The Jordan–Wigner solution of the XY model in a field on a square

Each site has a spin ½ with Pauli matrices X, Y, Z, and a string is a product of these. Enclose the lowest eigenvalue E₀ of
  (a) H = −X₁X₂ − X₂X₃ − X₃X₄ − X₁X₄ − 3Y₁Y₂ − 3Y₂Y₃ − 3Y₃Y₄ − 3Y₁Y₄ − 2Z₁ − 2Z₂ − 2Z₃ − 2Z₄
  (b) H = X₁X₂ + X₂X₃ + X₃X₄ + X₁X₄ + 2Y₁Y₂ + 2Y₂Y₃ + 2Y₃Y₄ + 2Y₁Y₄ − Z₁ − Z₂ − Z₃ − Z₄
  (c) H = −2X₁X₂ − 2X₂X₃ − 2X₃X₄ − 2X₁X₄ + Y₁Y₂ + Y₂Y₃ + Y₃Y₄ + Y₁Y₄ − 3Z₁ − 3Z₂ − 3Z₃ − 3Z₄

Bounds, including intermediate ones, are rounded outwards (lower ones down, upper ones up). Percentages come from the rounded numbers as printed.

(a) Let aⱼ = Z₁⋯Zⱼ₋₁Xⱼ and bⱼ = Z₁⋯Zⱼ₋₁Yⱼ, which all anticommute and square to 1. The parity Π = Z₁Z₂Z₃Z₄ commutes with H. Then X₁X₂ = ia₂b₁, X₂X₃ = ia₃b₂, X₃X₄ = ia₄b₃, X₁X₄ = −ia₁b₄Π, Y₁Y₂ = ia₁b₂, Y₂Y₃ = ia₂b₃, Y₃Y₄ = ia₃b₄, Y₁Y₄ = −ia₄b₁Π, Z₁ = −ia₁b₁, Z₂ = −ia₂b₂, Z₃ = −ia₃b₃, Z₄ = −ia₄b₄. So H = Σ Mⱼₖ iaⱼbₖ in each sector. Rotating the a's and the b's separately makes M diagonal, so the levels are Σ ±ε over its singular values ε. The level −Σε has Π = sign det M, and each change of a sign flips Π.

For Π = 1, M = [[2, −3, 0, 1], [−1, 2, −3, 0], [0, −1, 2, −3], [3, 0, −1, 2]] and MMᵀ = [[14, −8, 0, 8], [−8, 14, −8, 0], [0, −8, 14, −8], [8, 0, −8, 14]], with characteristic polynomial x⁴ − 56x³ + 920x² − 3808x + 4624 = (x² − 28x + 68)². Its roots x = ε² give
  ε² = 14 − 8√2, so 1.638 < ε < 1.639, twice
  ε² = 14 + 8√2, so 5.031 < ε < 5.032, twice
As det M = 68, no mode need be excited. The lowest level is at least −1.639 − 1.639 − 5.032 − 5.032 = −13.342 and at most −13.338.

For Π = −1, M = [[2, −3, 0, −1], [−1, 2, −3, 0], [0, −1, 2, −3], [−3, 0, −1, 2]] and MMᵀ = [[14, −8, 6, −8], [−8, 14, −8, 6], [6, −8, 14, −8], [−8, 6, −8, 14]], with characteristic polynomial x⁴ − 56x³ + 848x² − 4864x + 9216 = (x − 36)(x − 8)²(x − 4). Its roots x = ε² give
  ε² = 36, so ε = 6
  ε² = 8, so ε = 2√2, twice
  ε² = 4, so ε = 2
As det M = −96, no mode need be excited. The lowest level is −2 − 2√2 − 2√2 − 6 = −8 − 4√2 ≈ −13.6569.

So E₀ = −8 − 4√2 ≈ −13.6569, and the ground state has Π = −1. The term-by-term bound, −24, is 76% too low.

(b) For Π = 1, M = [[1, 2, 0, −1], [1, 1, 2, 0], [0, 1, 1, 2], [−2, 0, 1, 1]] and MMᵀ = [[6, 3, 0, −3], [3, 6, 3, 0], [0, 3, 6, 3], [−3, 0, 3, 6]], with characteristic polynomial x⁴ − 24x³ + 180x² − 432x + 324 = (x² − 12x + 18)². Its roots x = ε² give
  ε² = 6 − 3√2, so 1.325 < ε < 1.326, twice
  ε² = 6 + 3√2, so 3.2 < ε < 3.201, twice
As det M = 18, no mode need be excited. The lowest level is at least −1.326 − 1.326 − 3.201 − 3.201 = −9.054 and at most −9.050.

For Π = −1, M = [[1, 2, 0, 1], [1, 1, 2, 0], [0, 1, 1, 2], [2, 0, 1, 1]] and MMᵀ = [[6, 3, 4, 3], [3, 6, 3, 4], [4, 3, 6, 3], [3, 4, 3, 6]], with characteristic polynomial x⁴ − 24x³ + 148x² − 336x + 256 = (x − 16)(x − 4)(x − 2)². Its roots x = ε² give
  ε² = 16, so ε = 4
  ε² = 4, so ε = 2
  ε² = 2, so ε = √2, twice
As det M = −16, no mode need be excited. The lowest level is −√2 − √2 − 2 − 4 = −6 − 2√2 ≈ −8.8284.

So −9.054 ≤ E₀ ≤ −9.050, and the ground state has Π = 1. The term-by-term bound, −16, is 77% deeper than this lower bound.

(c) For Π = 1, M = [[3, 1, 0, 2], [−2, 3, 1, 0], [0, −2, 3, 1], [−1, 0, −2, 3]] and MMᵀ = [[14, −3, 0, 3], [−3, 14, −3, 0], [0, −3, 14, −3], [3, 0, −3, 14]], with characteristic polynomial x⁴ − 56x³ + 1140x² − 9968x + 31684 = (x² − 28x + 178)². Its roots x = ε² give
  ε² = 14 − 3√2, so 3.123 < ε < 3.124, twice
  ε² = 14 + 3√2, so 4.271 < ε < 4.272, twice
As det M = 178, no mode need be excited. The lowest level is at least −3.124 − 3.124 − 4.272 − 4.272 = −14.792 and at most −14.788.

For Π = −1, M = [[3, 1, 0, −2], [−2, 3, 1, 0], [0, −2, 3, 1], [1, 0, −2, 3]] and MMᵀ = [[14, −3, −4, −3], [−3, 14, −3, −4], [−4, −3, 14, −3], [−3, −4, −3, 14]], with characteristic polynomial x⁴ − 56x³ + 1108x² − 8784x + 20736 = (x − 18)²(x − 16)(x − 4). Its roots x = ε² give
  ε² = 18, so ε = 3√2, twice
  ε² = 16, so ε = 4
  ε² = 4, so ε = 2
As det M = 144, the lowest mode must be excited. The lowest level is −4 − 3√2 − 3√2 + 2 = −2 − 6√2 ≈ −10.4853.

So −14.792 ≤ E₀ ≤ −14.788, and the ground state has Π = 1. The term-by-term bound, −24, is 62% deeper than this lower bound.